Three to six bosons with gravity and a Gaussian force in two dimensions: energy bounds

N bosons move in the two-dimensional continuum at zero total momentum, with H = Σpᵢ²/2m + Σv(rᵢⱼ) and
v(r) = −1/r + exp(−(r/2)²).
Units are ħ = m = 1. Bound the ground-state energy E for N = 3 to 6, and decide which clusters are stable.

Bounds and ranges are rounded outwards (lower ends down, upper ends up), with pair levels rounded down, and ⟨h⟩ and its terms up. Percentages come from the printed numbers, and those after ≤ are rounded up.

Pair bounds. E is at least the number of pairs times the lowest level of h = −a∇² + v. Dropping each pair's overall motion gives a = 1/(N − 1); the Hall–Post identity Σ(pᵢ − pⱼ)² = NΣpᵢ² − (Σpᵢ)² drops nothing and gives a = 2/N. From above, exp(−Σrᵢⱼ²/2Ns) gives each pair ⟨h⟩ = a/2s − √(π/2)/√s + 1/(1 + 0.5s). Percentages are gaps to the best upper bound, relative to its size.

N = 3. With a = 0.5, E ≥ 3 × (−1.088) = −3.264 (99%); with a ≈ 0.6667, E ≥ 3 × (−0.651) = −1.953 (19%, 0.03 s). At s = 0.373, E ≤ 3 × (0.8937 − 1.2093) = −0.9468; a function of Σrᵢⱼ² reaches −1.4331.

N = 4. With a ≈ 0.3333, E ≥ 6 × (−2.040) = −12.240 (131%); with a = 0.5, E ≥ 6 × (−1.088) = −6.528 (23%, 0.02 s). At s = 0.176, E ≤ 6 × (1.421 − 2.068) = −3.882; a function of Σrᵢⱼ² reaches −4.726.

N = 5. With a = 0.25, E ≥ 10 × (−3.03) = −30.30 (141%); with a = 0.4, E ≥ 10 × (−1.56) = −15.60 (24%, 0.02 s). At s = 0.107, E ≤ 10 × (1.870 − 2.882) = −10.120; a function of Σrᵢⱼ² reaches −11.415.

N = 6. With a = 0.2, E ≥ 15 × (−4.02) = −60.30 (144%); with a ≈ 0.3333, E ≥ 15 × (−2.04) = −30.60 (24%, 0.02 s). At s = 0.0728, E ≤ 15 × (2.290 − 3.680) = −20.850; a function of Σrᵢⱼ² reaches −22.691.

Upper bounds from sums of K Gaussians exp(−Σcᵢⱼrᵢⱼ²), symmetrized as needed:
system | K | E ≤ | gap to the best lower bound | time
N = 3 | 1 | −0.946 | 61% | 0.03 s
N = 3 | 4 | −1.618 | 20% | 0.1 s
N = 3 | 12 | −1.641 | 19% | 0.3 s
N = 3 | 32 | −1.641 | 19% | 2.5 s
N = 4 | 1 | −3.887 | 50% | 0.01 s
N = 4 | 4 | −5.271 | 24% | 0.4 s
N = 4 | 10 | −5.306 | 23% | 1.8 s
N = 4 | 24 | −5.309 | 23% | 11 s
N = 5 | 1 | −10.13 | 43% | 0.03 s
N = 5 | 2 | −12.35 | 26% | 0.8 s
N = 5 | 6 | −12.56 | 24% | 7.1 s
N = 5 | 14 | −12.58 | 24% | 45 s
N = 6 | 1 | −20.86 | 39% | 0.2 s
N = 6 | 2 | −24.39 | 25% | 11 s
N = 6 | 4 | −24.62 | 24% | 34 s
N = 6 | 7 | −24.67 | 24% | 133 s
Temple's inequality is not used, as it needs ⟨H²⟩, which for this potential and these states diverges.

Uncertified moments, in h's lowest level / in the last trial state:
N | ⟨T⟩ | rms r | R: probability of r < R
3 | 3.647 / 3.339 | 1.030 / 0.9772 | 0.19: 0.096 / 0.081; 0.64: 0.501 / 0.483; 2.1: 0.953 / 0.966
4 | 11.00 / 9.852 | 0.6746 / 0.6327 | 0.14: 0.102 / 0.080; 0.44: 0.497 / 0.471; 1.3: 0.947 / 0.967
5 | 23.90 / 21.03 | 0.5147 / 0.4838 | 0.11: 0.102 / 0.076; 0.34: 0.493 / 0.460; 1: 0.950 / 0.971
6 | 43.84 / 38.06 | 0.4201 / 0.3951 | 0.089: 0.099 / 0.071; 0.28: 0.492 / 0.456; 0.81: 0.948 / 0.971
Dividing ⟨h⟩'s excess by h's even-parity gap bounds the chance that a pair is outside that level: (−0.5470 + 0.651)/0.529 ≤ 20% for N = 3, (−0.8848 + 1.088)/0.946 ≤ 22% for N = 4, (−1.258 + 1.56)/1.40 ≤ 22% for N = 5 and (−1.644 + 2.04)/1.87 ≤ 22% for N = 6.

Results. Two particles have energy in [−0.31218, −0.31217]. For N = 3, −1.953 ≤ E ≤ −1.641: it is 1.32 to 1.65 below its lowest break-up threshold. For N = 4, −6.528 ≤ E ≤ −5.309: it is 3.3 to 4.9 below its lowest break-up threshold. For N = 5, −15.60 ≤ E ≤ −12.58: it is 6.0 to 10.3 below its lowest break-up threshold. For N = 6, −30.60 ≤ E ≤ −24.67: it is 9.0 to 18.1 below its lowest break-up threshold.